Which occupied and virtual blocks of T1 and T2 matter: 6 electrons in 8 orbitals of vinyllithium with its Li–C2–C3–H5 dihedral at 80°

Vinyllithium (C₂H₃Li, SMILES [Li]C=C, with its heavy atoms numbered from the left), turned about its C2–C3 bond so that the dihedral Li–C2–C3–H5 is 80° (from 0°). Bond lengths in Å: C2–C3 1.33; C2–H4 1.10. We keep 6 electrons in 8 localized RHF/6-31G orbitals, and freeze the other 12. Filled in the mean field: 1 = σ(C2–C3), 2 = σ(C2–H4), 3 = π(C2–C3). Empty: 4 = sp(Li), 5 = p(Li), 6 = π*(C2–C3), 7 = σ*(C2–H4), 8 = σ*(C2–C3).

H = Σ h_pq E_pq + ½ Σ (pq|rs)(E_pq E_rs − δ_qr E_ps), where E_pq = a_p†a_q + b_p†b_q, and a and b annihilate up and down electrons. Our bounds are for this finite model, defined by these rounded integrals, with h_pq = h_qp, (pq|rs) = (qp|rs) = (rs|pq) and all others zero. Repulsion integrals under 15 were replaced by their mean field. All energies are in millihartree.
h11 = −3302, h22 = −2754, h33 = −2304, h44 = −873, h55 = −1138, h66 = −2256, h77 = −1937, h88 = −2002, h12 = −164, h13 = −51, h15 = −35, h17 = −57, h18 = −163, h23 = −78, h25 = −33, h26 = −26, h27 = −306, h28 = −112, h34 = −142, h35 = 310, h36 = −181, h37 = −39, h45 = 100, h46 = −3, h47 = 3, h48 = 3, h56 = 45, h57 = −25, h58 = 14, h67 = 120, h68 = 13, h78 = −22
(11|11) = 750, (11|22) = 405, (11|33) = 478, (11|44) = 155, (11|55) = 235, (11|66) = 524, (11|77) = 419, (11|88) = 673, (22|22) = 661, (22|33) = 348, (22|44) = 138, (22|55) = 194, (22|66) = 408, (22|77) = 631, (22|88) = 423, (33|33) = 408, (33|44) = 158, (33|55) = 223, (33|66) = 441, (33|77) = 347, (33|88) = 462, (44|44) = 267, (44|55) = 200, (44|66) = 153, (44|77) = 138, (44|88) = 153, (55|55) = 214, (55|66) = 226, (55|77) = 193, (55|88) = 232, (66|66) = 513, (66|77) = 410, (66|88) = 530, (77|77) = 651, (77|88) = 435, (88|88) = 657
(13|13) = 55, (16|16) = 28, (17|17) = 20, (18|18) = 142, (23|23) = 20, (26|26) = 29, (27|27) = 158, (28|28) = 22, (35|35) = 29, (36|36) = 127, (38|38) = 24, (45|45) = 30, (56|56) = 18, (67|67) = 20, (68|68) = 42, (78|78) = 23
(11|13) = 17, (11|15) = 35, (11|27) = 93, (11|28) = 38, (11|34) = 35, (11|35) = −83, (11|37) = 27, (11|45) = −25, (11|67) = 17, (22|12) = 22, (22|13) = 17, (22|17) = 28, (22|18) = 82, (22|23) = 17, (22|25) = 33, (22|26) = 26, (22|34) = 23, (22|35) = −51, (22|36) = 101, (22|37) = −16, (22|56) = −30, (22|68) = 23, (33|27) = 60, (33|28) = 18, (33|34) = 24, (33|35) = −55, (33|45) = −25, (44|35) = 17, (55|27) = 26, (66|15) = 17, (66|27) = 88, (66|28) = 16, (66|34) = 31, (66|35) = −74, (66|36) = 20, (66|45) = −23, (77|12) = 16, (77|17) = 23, (77|18) = 89, (77|23) = 18, (77|25) = 32, (77|26) = 24, (77|27) = −16, (77|34) = 23, (77|35) = −52, (77|36) = 100, (77|56) = −31, (77|67) = 18, (77|68) = 20, (88|15) = 31, (88|27) = 103, (88|28) = 27, (88|34) = 34, (88|35) = −83, (88|37) = 21, (88|45) = −24, (88|67) = 18
(13|15) = −15, (13|26) = 18, (13|68) = 42, (16|38) = 24, (17|78) = 17, (18|27) = 37, (18|36) = 101, (18|56) = −38, (23|26) = 22, (23|27) = −18, (26|67) = 20, (26|68) = 15, (27|36) = 38, (28|78) = 18, (36|46) = 16, (36|56) = −44

We want the energy E of the lowest singlet to within 0.3, using only some blocks of the three-index conditions. A block takes each factor from one class of the mean field's orbitals: occupied (o), {1,2,3}; virtual (v), {4,5,6,7,8}. The variational 2-RDM (two-electron reduced density matrix) lower bound, or bootstrap, is a semidefinite program. Its unknowns are the one- and two-body moments (expectation values), and it minimizes ⟨H⟩ under conditions that the true state meets. The moments that it finds, the minimizer, need not be those of any state. They can be taken real, and averaged over spin rotations. We start with the sum rules ⟨N⟩ = 6, ⟨E_pq N⟩ = 6⟨E_pq⟩ and ⟨S²⟩ = 0, and with ⟨O†O⟩ ≥ 0 for every O that removes two electrons (the P condition), adds two (Q) or moves one (G). At each step we try further conditions, shortlist them, and from that list keep the cheapest that meets the target, or else the cheapest that gains at least nine tenths as much as the best. A new block can be a matrix of its own, or share one with other blocks, which adds the entries between them. If it joins the last matrix that we kept, we count only the rise in cost.

For orbital 1, say, α1 = a1†a1, β1 = b1†b1, α1′ = 1 − α1, n1 = E11, m1 = 2 − n1, and z1 and d1 project on zero and double occupation. A configuration lists the number of electrons in each orbital. The upper bound comes from a trial state, here the lowest singlet eigenvector, at −10195.729. Its main configurations, with their weights rounded down, are 22200000 93.7%, 22000200 3.2%, 20200020 0.83%, 12100101 0.71%, 02200002 0.24%, 22101000 0.23%. Numbers are computed in floating point unless they are called proved. Proved bounds are rounded outwards. Unproved energies and gains can be off by 1 in their last digit, as we round them so that they add up. Working uses the printed numbers, an expectation value given without working uses the unrounded moments, and a 0 may be a small number rounded.

Step 1. P, Q and G give −10200.707, which leaves a gap of 4.978. We show a few of the moments, rounded, in units of 10⁻⁵. We mostly pick ones that differ a lot from the trial state's, or that a test below depends on.
moment | meaning | trial state | minimizer
d8 | σ*(C2–C3) doubly occupied | 297 | 434
z1 | σ(C2–C3) empty | 305 | 447
m1n8 | holes in σ(C2–C3) times electrons in σ*(C2–C3) | 1897 | 2356
m2m3 | holes in σ(C2–H4) times holes in π(C2–C3) | 396 | 2450
m3n7 | holes in π(C2–C3) times electrons in σ*(C2–H4) | 680 | 2443
E21² | a pair from σ(C2–C3) to σ(C2–H4) | 277 | 876
E81E63 | electrons from σ(C2–C3) to σ*(C2–C3) and from π(C2–C3) to π*(C2–C3) | −14923 | −15718
Against the trial state, the minimizer changes the terms of H that move no electrons by +9.11. Among the others, it saves most on moving two electrons from σ(C2–C3) and π(C2–C3) to π*(C2–C3) and σ*(C2–C3) (−1.95), then a pair from σ(C2–C3) to σ*(C2–C3) (−1.72), then a pair from σ(C2–H4) to σ*(C2–H4) (−1.43).
With K = n4 + n5 + n6 + n7 + n8 electrons excited, ⟨K(K − 1)⟩/⟨K⟩ would be 1 for double excitations alone. It is 1.02 in the trial state and 1.52 in the minimizer, whose excitations come in larger bunches.

To find the numbered tests, we scan thousands of simple three-index inequalities at the minimizer, and pick a few that it breaks, favouring short ones with a large estimated gain.

Erdahl's T2 condition is ⟨O†O + OO†⟩ ≥ 0 for any sum O of products of a creator followed by two annihilators. The three-body terms cancel.
(1) This tests the spins and occupations of σ(C2–C3), π*(C2–C3) and σ*(C2–C3) with the T2 operators u = b8†a6a8 and v = b1†a1a6, writing (u,v) for ⟨u†v + vu†⟩.
(u,u) = ⟨α6α8β8′ + α6′α8′β8⟩ = ⟨β8 + α6α8 − α6β8 − α8β8⟩ = 787 + 171 − 432 − 434 = 92
(v,v) = ⟨α1β1′α6 + α1′β1α6′⟩ = ⟨α1′ − α1′β1′ − α1′α6 + β1′α6⟩ = 827 − 447 − 246 + 419 = 553
(u,v) = ⟨a1†b8†b1a8⟩ = 303
For O = 2u − v, (O,O) = 4(92) + 553 − 4(303) = −291, which is impossible. The trial state gives 69.

T1 is like T2, but for products of three annihilators.
(2) This tests the amplitude for moving a pair from σ(C2–C3) to σ(C2–H4) with the T1 operators u = a1b1a8, v = a1b3a6 and w = a2b2a8.
(u,u) = ⟨α1β1α8 + α1′β1′α8′⟩ = ⟨α8 + α1′β1′ − α1′α8 − β1′α8⟩ = 787 + 447 − 741 − 437 = 56
(v,v) = ⟨α1β3α6 + α1′β3′α6′⟩ = ⟨α6 + α1′β3′ − α1′α6 − β3′α6⟩ = 4398 + 464 − 246 − 3906 = 710
(w,w) = ⟨α2β2α8 + α2′β2′α8′⟩ = ⟨α8 + α2′β2′ − α2′α8 − β2′α8⟩ = 787 + 1235 − 255 − 270 = 1497
(u,v) = ⟨a8†b1†b3a6⟩ = −172
(u,w) = ⟨a2†b2†b1a1⟩ = 438
(v,w) = 0
For O = 4u + v − w, (O,O) = 16(56) + 710 + 1497 + 8(−172) − 8(438) − 2(0) = −1777, which is impossible. The trial state gives 1059.

A condition's cost is its number of Lagrange multipliers: one for an equation or inequality, and r(r + 1)/2 for each spin block with r rows, which makes 6304 for P, Q and G. Its least eigenvalue is that of its matrix at the current minimizer, in the moments' units, with a row for each distinct product of operators. Its gain is the rise in the bound when we add it and solve again.
condition | cost | least eigenvalue | gain
T1 on ooo | 37 | 94035 | 0.000
T1 on oov | 1155 | −220 | 0.755
T1 on ovv | 3315 | −189 | 0.549
T1 on vvv | 875 | 94187 | 0.000
T2 on o†oo | 423 | −20 | 0.004
T2 on o†ov | 5130 | −223 | 0.677
T2 on o†vv | 3315 | 93870 | 0.000
T2 on v†oo | 1155 | 93904 | 0.000
T2 on v†ov | 14175 | −205 | 0.903
T2 on v†vv | 9150 | −17 | 0.003
We keep T2 on v†ov, and the gap falls to 4.075.

Step 2.
moment | meaning | trial state | minimizer
m1m2 | holes in σ(C2–C3) times holes in σ(C2–H4) | 112 | 910
m1n6 | holes in σ(C2–C3) times electrons in π*(C2–C3) | 956 | 1385
m2m3 | holes in σ(C2–H4) times holes in π(C2–C3) | 396 | 2084
m3n7 | holes in π(C2–C3) times electrons in σ*(C2–H4) | 680 | 2296
E81² | a pair from σ(C2–C3) to σ*(C2–C3) | −10372 | −11331
⟨K(K − 1)⟩/⟨K⟩ is 1.43, against 1.02 in the trial state.

T2′ extends T2 by letting each of its two squares add its own single annihilators, on any of the same orbitals, to O.
(3) This tests the amplitude for moving a pair from σ(C2–C3) to σ(C2–H4) with the T2′ operators u = a2†a1a8, v = b1†b2a8 and w = α2′a8.
(u,u) = ⟨α1α2′α8 + α1′α2α8′⟩ = ⟨α1′ − α1′α2′ − α1′α8 + α2′α8⟩ = 815 − 232 − 714 + 183 = 52
(v,v) = ⟨β1′β2α8 + β1β2′α8′⟩ = ⟨β2′ − β1′β2′ + β1′α8 − β2′α8⟩ = 1353 − 232 + 418 − 185 = 1354
(w,w) = ⟨α2′α8 + α2′α8′⟩ = ⟨α2′⟩ = 1353
(u,v) = ⟨a2†b2†b1a1⟩ = 370
(u,w) = ⟨a2†a1 − a2†a1α8⟩ = 227 − 43 = 184
(v,w) = ⟨b2†b1α2′⟩ = 100
For O = 8u − 2v − w, (O,O) = 64(52) + 4(1354) + 1353 − 32(370) − 16(184) + 4(100) = −4287, which is impossible. The trial state gives 7555.

(4) This tests the amplitude for moving an electron from π(C2–C3) to π*(C2–C3) with the T1 operators u = a1a6a8, v = a1a3a8 and w = a1a2a7.
(u,u) = ⟨α1α6α8 + α1′α6′α8′⟩ = ⟨α1′ − α1′α6 − α1′α8 + α6α8⟩ = 815 − 283 − 714 + 154 = −28, which is already impossible
(v,v) = ⟨α1α3α8 + α1′α3′α8′⟩ = ⟨α8 + α1′α3′ − α1′α8 − α3′α8⟩ = 770 + 227 − 714 − 235 = 48
(w,w) = ⟨α1α2α7 + α1′α2′α7′⟩ = ⟨α7 + α1′α2′ − α1′α7 − α2′α7⟩ = 1276 + 232 − 160 − 1149 = 199
(u,v) = ⟨−a6†a3α1′ + a6†a3α8⟩ = −10 + 38 = 28
(u,w) = ⟨a6†a8†a7a2⟩ = 42
(v,w) = ⟨a3†a8†a7a2⟩ = −15
For O = 5u − 2v − w, (O,O) = 25(−28) + 4(48) + 199 − 20(28) − 10(42) + 4(−15) = −1349, which is impossible. The trial state gives 373.

From here on we list a block on its own only if its least eigenvalue is negative, and among the six lowest for single blocks. We try only a few shared matrices: up to five that add a block to the last matrix that we kept and, from step 3, up to two that pair new blocks of the other type, T1 or T2. Where there are more to choose from, we compare their least eigenvalues, and favour low ones. We solve with 14 conditions, and list 8.
condition | cost | least eigenvalue | gain
T1 on oov | 1155 | −106 | 0.255
T1 on ovv | 3315 | −115 | 0.276
T2 on o†ov | 5130 | −124 | 0.316
T2 on v†ov and o†oo in one matrix | 5148 | −160 | 0.898
T2 on v†ov and o†ov in one matrix | 22005 | −255 | 1.474
T2 on v†ov and o†vv in one matrix | 16815 | −195 | 0.799
T2 on v†ov and v†oo in one matrix | 9030 | −54 | 0.100
T2 on v†ov and v†vv in one matrix | 31650 | −156 | 0.594
We keep T2 on v†ov and o†ov in one matrix, and the gap falls to 2.601.

Step 3. The unit is now 10⁻⁴.
moment | meaning | trial state | minimizer
m2m3 | holes in σ(C2–H4) times holes in π(C2–C3) | 40 | 187
m2n6 | holes in σ(C2–H4) times electrons in π*(C2–C3) | 71 | 177
m3n7 | holes in π(C2–C3) times electrons in σ*(C2–H4) | 68 | 199
E76 | an electron from π*(C2–C3) to σ*(C2–H4) | −157 | −184
E63² | a pair from π(C2–C3) to π*(C2–C3) | −3552 | −3649
⟨K(K − 1)⟩/⟨K⟩ is 1.31, against 1.02 in the trial state.

We solve with 14 conditions, and list 8.
condition | cost | least eigenvalue | gain
T1 on oov | 1155 | −4.2 | 0.090
T1 on ovv | 3315 | −1.4 | 0.008
T2 on v†ov, o†ov and o†oo in one matrix | 7983 | −7.1 | 0.677
T2 on v†ov, o†ov and o†vv in one matrix | 24915 | −14 | 0.935
T2 on v†ov, o†ov and v†oo in one matrix | 13755 | −13 | 0.540
T2 on v†ov, o†ov and v†vv in one matrix | 45150 | −8.7 | 0.772
T1 on oov and vvv in one matrix | 3980 | −10 | 0.443
T1 on ooo and ovv in one matrix | 3982 | −9.7 | 0.228
The last addition has cut the gain of T1 on ovv from 0.276 to 0.008. We keep T2 on v†ov, o†ov and o†vv in one matrix, and the gap falls to 1.666.

Step 4. The unit is now 10⁻⁵.
moment | meaning | trial state | minimizer
m3 | holes in π(C2–C3) | 8648 | 9180
m1n8 | holes in σ(C2–C3) times electrons in σ*(C2–C3) | 1897 | 2072
m2m3 | holes in σ(C2–H4) times holes in π(C2–C3) | 396 | 941
E21² | a pair from σ(C2–C3) to σ(C2–H4) | 277 | 434
E61E83 | electrons from σ(C2–C3) to π*(C2–C3) and from π(C2–C3) to σ*(C2–C3) | 808 | 165
Against the trial state, the minimizer changes the terms of H that move no electrons by +4.42. Among the others, it saves most on moving two electrons from σ(C2–C3) and π(C2–C3) to π*(C2–C3) and σ*(C2–C3) (−0.94), then a pair from π(C2–C3) to π*(C2–C3) (−0.84), then an electron from π*(C2–C3) to σ*(C2–H4) (−0.60).

(5) This tests the amplitude for moving a pair from σ(C2–C3) to σ(C2–H4) with the T1 operators u = a1b1a8, v = a1b3a6 and w = a2b2a8.
(u,u) = ⟨α1β1α8 + α1′β1′α8′⟩ = ⟨α8 + α1′β1′ − α1′α8 − β1′α8⟩ = 744 + 335 − 668 − 368 = 43
(v,v) = ⟨α1β3α6 + α1′β3′α6′⟩ = ⟨α6 + α1′β3′ − α1′α6 − β3′α6⟩ = 4250 + 371 − 220 − 3693 = 708
(w,w) = ⟨α2β2α8 + α2′β2′α8′⟩ = ⟨α8 + α2′β2′ − α2′α8 − β2′α8⟩ = 744 + 1028 − 77 − 79 = 1616
(u,v) = ⟨a8†b1†b3a6⟩ = −132
(u,w) = ⟨a2†b2†b1a1⟩ = 217
(v,w) = 0
For O = 15u + 3v − 2w, (O,O) = 225(43) + 9(708) + 4(1616) + 90(−132) − 60(217) − 12(0) = −2389, which is impossible. The trial state gives 5605.

We solve with 12 conditions, and list 7.
condition | cost | least eigenvalue | gain
T1 on oov | 1155 | −28 | 0.056
T1 on ovv | 3315 | −16 | 0.017
T2 on v†ov, o†ov, o†vv and o†oo in one matrix | 10278 | −73 | 0.919
T2 on v†ov, o†ov, o†vv and v†oo in one matrix | 17580 | −35 | 0.282
T2 on v†ov, o†ov, o†vv and v†vv in one matrix | 56025 | −50 | 0.684
T1 on oov and ovv in one matrix | 8295 | −40 | 0.180
T1 on oov and vvv in one matrix | 3980 | −39 | 0.187
We keep T2 on v†ov, o†ov, o†vv and o†oo in one matrix, and the gap falls to 0.747.

Step 5. The unit is now 10⁻⁴.
moment | meaning | trial state | minimizer
m3 | holes in π(C2–C3) | 865 | 888
m2m3 | holes in σ(C2–H4) times holes in π(C2–C3) | 40 | 63
m3n7 | holes in π(C2–C3) times electrons in σ*(C2–H4) | 68 | 90
E76 | an electron from π*(C2–C3) to σ*(C2–H4) | −157 | −169
E81E63 | electrons from σ(C2–C3) to σ*(C2–C3) and from π(C2–C3) to π*(C2–C3) | −1492 | −1520

We solve with 10 conditions, and list 4.
condition | cost | least eigenvalue | gain
T2 on v†ov, o†ov, o†vv, o†oo and v†oo in one matrix | 18930 | −1.6 | 0.124
T2 on v†ov, o†ov, o†vv, o†oo and v†vv in one matrix | 59850 | −3.0 | 0.380
T1 on oov and ovv in one matrix | 8295 | −1.0 | 0.021
T1 on oov and vvv in one matrix | 3980 | −0.17 | 0.001
We keep T2 on v†ov, o†ov, o†vv, o†oo and v†vv in one matrix, and the gap falls to 0.367.

Step 6.
moment | meaning | trial state | minimizer
m3 | holes in π(C2–C3) | 865 | 876
n6 | electrons in π*(C2–C3) | 807 | 818
m2m3 | holes in σ(C2–H4) times holes in π(C2–C3) | 40 | 51
E76 | an electron from π*(C2–C3) to σ*(C2–H4) | −157 | −164
E61E83 | electrons from σ(C2–C3) to π*(C2–C3) and from π(C2–C3) to σ*(C2–C3) | 81 | 68

We solve with 8 conditions, and list 4.
condition | cost | least eigenvalue | gain
T1 on oov | 1155 | −0.22 | 0.002
T2 on v†ov, o†ov, o†vv, o†oo, v†vv and v†oo in one matrix | 25305 | −0.99 | 0.255
T1 on oov and ovv in one matrix | 8295 | −0.42 | 0.008
T1 on oov and vvv in one matrix | 3980 | −0.40 | 0.008
The last addition has raised the gain of T1 on oov and vvv in one matrix from 0.001 to 0.008. We keep T2 on v†ov, o†ov, o†vv, o†oo, v†vv and v†oo in one matrix, and the gap falls to 0.112.

These six additions cost 156528, and meet the target. For comparison, P, Q and G would leave 1.653 with all of T1 at a cost of 15792, or 0.112 with all of T2′ at a cost of 164856.

For the conditions that we kept, the Lagrange multipliers write H as a constant plus terms with nonnegative expectation values (a sum-of-squares certificate, too long to print). Rounding them and the trial state, checking in exact arithmetic and rounding the result outwards proves −10195.841 ≤ E ≤ −10195.728.
Evaluating the certificate in the trial state shows where the remaining gap is, rounded so as to add up: 0.002 in P, 0.001 in Q, 0.028 in G and 0.081 in T2 on v†ov, o†ov, o†vv, o†oo, v†vv and v†oo in one matrix.